Th⁴⁴⁺ with a weaker or stronger exclusion principle

Th⁴⁴⁺ (palladium-like thorium) has 46 electrons and a fixed nucleus, with H = Σᵢ(−½∇ᵢ² − 90/rᵢ) + W (continuum, nonrelativistic, atomic units), where W sums 1/rᵢⱼ over 1035 pairs. Suppose that the electrons were fermions with g spin states: g = 2 is the real case, and g = 46 has the same lowest energy as bosons. Bound the lowest energy E(g) for g = 1, 2, 4, 5, 12 and 46.

Bounds on energies and on their ratios are rounded outwards (lower ones down, upper ones up). Gaps and percentages come from the printed numbers.

Without W, shell n holds gn² particles at −4050/n²:

g | shell populations | Σ 1/(2n²) | E(g) ≥
1 | 1, 4, 9, 16, 16 | 58/25 | −18792
2 | 2, 8, 18, 18 | 57/16 | −28857
4 | 4, 16, 26 | 49/9 | −44100
5 | 5, 20, 21 | 37/6 | −49950
12 | 12, 34 | 41/4 | −83025
46 | 46 | 23 | −186300

Smearing the 46 electrons to Gaussians of width s lowers their repulsion, and their difference from a screening charge (charges q shaped like exp(−r²/a²)) has a positive Coulomb energy. Dropping that square gives Onsager's inequality W ≥ Σᵢu(rᵢ) − D, with u(r) = maxₛ[Σq erf(r/√(a² + s²))/r − 1/(√(2π)s)] and D = ΣΣqq′/√(π(a² + a′²)). That leaves independent electrons, whose lowest levels we add up. This holds for every g, with g(2l + 1) places in each level of −½∇² − 90/r + u.

For g = 1, (q, a) = (1.7, 0.026), (5.2, 0.071), (15.3, 0.17), (23.7, 0.43) gives D ≤ 3366.13 and, per electron, the lower bounds 1s −3776.21, 2s −782.17, 2p³ −772.79, 3s −272.91, 3p³ −267.20, 3d⁵ −255.90, 4s −121.96, 4p³ −118.75, 4d⁵ −112.47, 4f⁷ −103.57, 5s −65.75, 5p³ −63.99, 5d⁵ −60.61, 5f⁷ −55.96, so E(1) ≥ −11948.80 − 3366.13 ≥ −15315. Hartree–Fock for 1s 2s 2p³ 3s 3p³ 3d⁵ 4s 4p³ 4d⁵ 4f⁷ 5s 5p³ 5d⁵ 5f⁷ gives E(1) ≤ −15164.

For g = 2, (q, a) = (1.6, 0.016), (5.4, 0.044), (16.2, 0.11), (22.7, 0.29) gives D ≤ 5243.95 (the unrounded sum of self-energies near 63.8, 264, 952, 709 and cross terms near 208, 263, 141, 833, 472, 1338) and, per electron, the lower bounds 1s² −3631.25, 2s² −693.95, 2p⁶ −675.19, 3s² −229.35, 3p⁶ −220.13, 3d¹⁰ −202.60, 4s² −103.22, 4p⁶ −98.93, 4d¹⁰ −91.04, so E(2) ≥ −18217.44 − 5243.95 ≥ −23462. Hartree–Fock for [Kr] 4d¹⁰ gives E(2) ≤ −23142.

For g = 4, (q, a) = (2.9, 0.013), (11.9, 0.045), (14.8, 0.12), (16.3, 0.18) gives D ≤ 8347.30 and, per electron, the lower bounds 1s⁴ −3422.78, 2s⁴ −591.45, 2p¹² −558.94, 3s⁴ −188.65, 3p¹² −176.03, 3d¹⁰ −153.83, so E(4) ≥ −27169.46 − 8347.30 ≥ −35517. Hartree–Fock for 1s⁴ 2s⁴ 2p¹² 3s⁴ 3p¹² 3d¹⁰ gives E(4) ≤ −34915.

For g = 5, (q, a) = (2.4, 0.011), (3.6, 0.024), (15.3, 0.054), (24.2, 0.16) gives D ≤ 9277.20 and, per electron, the lower bounds 1s⁵ −3347.82, 2s⁵ −568.04, 2p¹⁵ −530.03, 3s⁵ −184.95, 3p¹⁵ −171.64, 3d −149.73, so E(5) ≥ −31178.83 − 9277.20 ≥ −40457. Hartree–Fock for 1s⁵ 2s⁵ 2p¹⁵ 3s⁵ 3p¹⁵ 3d gives E(5) ≤ −39737.

For g = 12, (q, a) = (2.8, 0.008), (7.4, 0.016), (17.1, 0.051), (18.6, 0.086) gives D ≤ 16718.74 and, per electron, the lower bounds 1s¹² −2958.29, 2s¹² −439.25, 2p²² −382.85, so E(12) ≥ −49193.18 − 16718.74 ≥ −65912. Hartree–Fock for 1s¹² 2s¹² 2p²² gives E(12) ≤ −64488.

For g = 46, (q, a) = (5.9, 0.007), (25.5, 0.015), (14.6, 0.03) gives D ≤ 48048.54 (the unrounded sum of self-energies near 1984, 17294, 2835 and cross terms near 10256, 3155, 12525) and, per electron, the lower bounds 1s⁴⁶ −1945.92, so E(46) ≥ −89512.32 − 48048.54 ≥ −137561. Hartree–Fock for 1s⁴⁶ gives E(46) ≤ −133282. By hand, 46 copies of exp(−ζr) with ζ = 90 − 5 × 45/16 = 75.9375 give −46ζ²/2 ≤ −132629.

Each gap, split by evaluating the steps in the determinant, against its exchange and self-interaction energy X (uncertified):

g | gap | gap/upper bound's size | smearing loss | dropped square | the rest | X | gap/X
1 | 151 | 1.0% | 56 | 93 | 2 | 269 | 0.56
2 | 320 | 1.4% | 141 | 176 | 3 | 338 | 0.95
4 | 602 | 1.7% | 272 | 326 | 4 | 431 | 1.4
5 | 720 | 1.8% | 324 | 390 | 6 | 453 | 1.6
12 | 1424 | 2.2% | 618 | 797 | 9 | 624 | 2.3
46 | 4279 | 3.2% | 1709 | 2539 | 31 | 1062 | 4.0

Thomas–Fermi theory would make E proportional to g^(2/3), which ratios of the bounds can test.

g | (g/2)^(2/3) | E(g)/E(2), certified | that scaling is
1 | 0.630 | 0.646 to 0.662 | too small
4 | 1.587 | 1.488 to 1.535 | too large
5 | 1.842 | 1.693 to 1.749 | too large
12 | 3.302 | 2.748 to 2.849 | too large
46 | 8.088 | 5.680 to 5.945 | too large

So the exclusion principle costs Th⁴⁴⁺ between 109820 and 114419 hartree.